Weighted clusters for the spin-1/2 XXZ model on the hyperoctagon lattice, Δ = −0.5

Spins 1/2 sit on the infinite hyperoctagon lattice (the cubic three-coordinated net (10,3)-a). Its 3D cell has four sites (A1 to A4), and A3(0,1,0) is A3 shifted by (0,1,0) cells. Each cell's six bonds are equivalent, with J = 1: A1–A2, A1–A3(0,1,0), A1–A4(0,0,−1), A2–A3, A2–A4, A3–A4(1,0,0).
H = Σ J (SˣᵢSˣⱼ + SʸᵢSʸⱼ + Δ SᶻᵢSᶻⱼ) counts each bond once, with Δ = −0.5 and ħ = 1. Bound the ground-state energy per site, e.

Bounds are rounded outwards (lower ones down, upper ones up), and a tiny safety margin can shift even round values. Unless stated otherwise, gaps and percentages come from the printed numbers.

Let t be the mean of ⟨SˣSˣ + SʸSʸ⟩ over the bonds and z that of ⟨SᶻSᶻ⟩ over the bonds. Then e = 1.5 t − 0.75 z. One bond splits by its total Sᶻ, with levels −0.375, 0.625, −0.125. Term by term, e ≥ −(3/2) × 0.375 = −0.5625.

Any state bounds e from above. These repeat a unit along the given cell vectors, perhaps with commuting or disjoint gates on top, so that interval arithmetic can evaluate them on the infinite lattice.
optimized unit | repeated by | e ≤
eight unentangled spins | (1,1,0) (1,0,1) (0,1,1) | −0.375 + 10⁻⁶
eight spins with 12 commuting gates exp(−iθSᶻSᶻ), one a bond, in local axes | (1,1,0) (1,0,1) (0,1,1) | −0.3864
one 16-site cluster | (1,1,2) (1,−1,0) (0,1,−1) | −0.3844
one 16-site cluster joined by one 4-site and four 3-site gates | (1,1,2) (1,−1,0) (0,1,−1) | −0.3882

For Anderson's cluster bound, spread one cell's total couplings, 6 for t and −3 for z, over the matching terms in a cluster, to make an operator W. Averaged over its symmetry copies, ⟨W⟩ = 4e in the ground state, so e ≥ λ/4 for its lowest eigenvalue λ. The weights can be tuned, and other terms added with weights that cancel over equivalent places, since neither changes that average. These are six of 28 clusters tried with tuned weights, each the best trade-off of bound and simplicity in its size range, except V, picked as a weaker contrast:
I, A1 with two of its three neighbours and two further sites: A1, A3(0,1,0), A4(0,0,−1), A2(0,1,0), A2(0,0,−1)
II, A1 with two of its three neighbours and four further sites: A1, A3(0,1,0), A4(0,0,−1), A2(0,1,0), A2(0,0,−1), A3(−1,0,−1), A4(1,1,0)
III, A1 with its three neighbours and four further sites: A1, A2, A3(0,1,0), A4(0,0,−1), A2(0,1,0), A2(0,0,−1), A3(−1,0,−1), A4(1,1,0)
IV, A1 with its three neighbours and eight further sites: A1, A2, A3(0,1,0), A4(0,0,−1), A2(0,1,0), A2(0,0,−1), A3(−1,0,−1), A4(1,1,0), A3, A4, A3(−1,0,0), A4(1,0,0)
V, a decagon with two of its ten neighbours: A1, A2, A3, A4(1,0,0), A2(1,0,0), A1(1,0,0), A4(1,0,−1), A3(0,0,−1), A2(0,0,−1), A4(0,0,−1), A4, A2(1,0,−1)
VI, a bond with its four neighbours and eight further sites: A1, A2, A3, A4, A3(0,1,0), A4(0,0,−1), A3(−1,0,0), A4(1,0,0), A3(−1,0,−1), A4(1,1,0), A1(0,−1,0), A1(0,0,1), A2(0,1,0), A2(0,0,−1)

The table has certified lower bounds on e, with the number of free weights in brackets. The gap is from a row's best bound to the best trial state's energy, relative to that energy's magnitude, 0.3882.
cluster | sites | bonds | equal weights | tuned weights | added pair terms | added four-site terms | gap | seconds
I | 5 | 4 | −0.4317 | −0.4262 (2) | −0.4262 (4) | −0.4262 (6) | 9.8% | 0.1
II | 7 | 6 | −0.4159 | −0.4119 (4) | −0.4076 (10) | −0.4076 (20) | 5.0% | 0.3
III | 8 | 7 | −0.4155 | −0.4083 (6) | −0.4039 (18) | −0.4034 (118) | 3.9% | 1
IV | 12 | 11 | −0.4139 | −0.4022 (10) | −0.3997 (50) | not run | 3.0% | 3
V | 12 | 12 | −0.4120 | −0.4096 (6) | −0.4019 (18) | not run | 3.5% | 2
VI | 14 | 13 | −0.4089 | −0.3999 (6) | −0.3981 (30) | not run | 2.6% | 9
On VI, tuned weights close 43% of the gap from −0.4089 and added pair terms 8.7%.

Number the sites of IV from 1 to 12. Each row's terms share its weight evenly.
for | terms | equal weight | mean in a ground state of that W | tuned weight
t | 1–2 | 6/11 | −0.275 | 1.4
t | 1–3, 1–4 | 12/11 | −0.268 | 2.6
t | 2–9, 2–10 | 12/11 | −0.271 | 1
t | 3–5, 4–6 | 12/11 | −0.325 | 0.4
t | 3–8, 4–7 | 12/11 | −0.325 | 0.4
t | 9–12, 10–11 | 12/11 | −0.386 | 0.2
z | 1–2 | −3/11 | −0.041 | −0.9
z | 1–3, 1–4 | −6/11 | −0.035 | −1.6
z | 2–9, 2–10 | −6/11 | −0.043 | −0.4
z | 3–5, 4–6 | −6/11 | −0.076 | 0
z | 3–8, 4–7 | −6/11 | −0.076 | 0
z | 9–12, 10–11 | −6/11 | −0.136 | −0.1
Equal weights let t be −0.386 on 9–12 but −0.268 on the equivalent 1–3. Tuning gives these two terms the weights 0.10 and 1.3, and both means become −0.292 in a mixture of the tuned W's lowest states. For total Sᶻ = 0, 1, 2, 3, 4, W's lowest levels are −1.6092, −1.6008, −1.5725, −1.5131, −1.3952, and no other sector goes below the least of them. With these rounded weights, interval Cholesky factorization proves W ≥ −1.6092, so e ≥ −0.4023. The table's −0.4022 comes from a separate certificate, with the weights tuned to seven decimals.

That optimum still tells apart operators that the lattice makes equivalent. Added terms equalize the sets (a), (b) and (c) in turn, each the best of up to four tried, using twelve of the 40 further free weights.
set | added terms | mean just before its turn | weight
(a) | SˣSˣ + SʸSʸ on 1–5, 1–6 | 0.256 | −0.1
(a) | SˣSˣ + SʸSʸ on 1–7, 1–8 | 0.256 | −0.15
(a) | SˣSˣ + SʸSʸ on 1–9, 1–10 | 0.258 | −0.11
(a) | SˣSˣ + SʸSʸ on 2–3, 2–4 | 0.263 | 0.3
(a) | SˣSˣ + SʸSʸ on 2–11, 2–12 | 0.248 | −0.23
(a) | SˣSˣ + SʸSʸ on 3–4 | 0.266 | 0.14
(a) | SˣSˣ + SʸSʸ on 5–8, 6–7 | 0.283 | 0.14
(a) | SˣSˣ + SʸSʸ on 9–10 | 0.277 | 0.01
(b) | SˣSˣ + SʸSʸ on 3–12, 4–11 | 0.251 | −0.11
(b) | SˣSˣ + SʸSʸ on 5–7, 6–8 | 0.276 | 0.08
(b) | SˣSˣ + SʸSʸ on 5–10, 6–9 | 0.260 | 0.02
(b) | SˣSˣ + SʸSʸ on 7–10, 8–9 | 0.260 | 0.01
(c) | SˣSˣ + SʸSʸ on 3–11, 4–12 | 0.250 | −0.07
(c) | SˣSˣ + SʸSʸ on 5–6 | 0.287 | 0.05
(c) | SˣSˣ + SʸSʸ on 7–9, 8–10 | 0.266 | 0.02
The twelve earlier weights are now 1.97, 2.88, 0.43, 0.5, 0.41, −0.19, −1.36, −1.64, 0.05, −0.23, −0.1, 0.28. With this rounding, W ≥ −1.6015, so e ≥ −0.4004, a gain of 0.0019. With unrounded weights, the three steps bring 77%, 9% and 14% of the gain. The table's −0.3997 comes from a separate certificate, with all 50 free weights tuned to seven decimals.

The best lower bound is the table's entry for VI with added pair terms, whose certificate isn't printed. So −0.3981 ≤ e ≤ −0.3882, which is 0.0132 to 0.0231 below the unentangled state's −0.375. Quantum Monte Carlo on 864 sites at temperature 1/40 gives an uncertified −0.3897 ± 0.0002, 85% of the way from the lower bound to the upper.
uncertified mean | optimum of cluster VI | best trial state | difference × coefficient in e
t | −0.2864 | −0.2753 | 0.0167
z | −0.0420 | −0.0330 | −0.0068
The last column adds up to 0.0099, which is cluster VI's gap.

Retuning cluster IV, without added terms, at other values of Δ gives these bounds, beside its uncertified means:
Δ | e ≥ | t | z
−1.1 | −0.4126 | 0.00 | 0.25
−0.9 | −0.3789 | −0.28 | −0.03
−0.7 | −0.3891 | −0.29 | −0.04
−0.3 | −0.4179 | −0.30 | −0.06
−0.1 | −0.4359 | −0.30 | −0.06
0.3 | −0.4786 | −0.30 | −0.08
Used as a trial state at another Δ, the original ground state has energy e + (1.5 z)(Δ + 0.5), which can't be below that row's bound. Since e ≤ −0.3882, Δ = 0.3 gives z ≥ (−0.4786 + 0.3882)/1.2 ≥ −0.076 and Δ = −0.9 gives z ≤ (−0.3789 + 0.3882)/(−0.6) ≤ −0.015.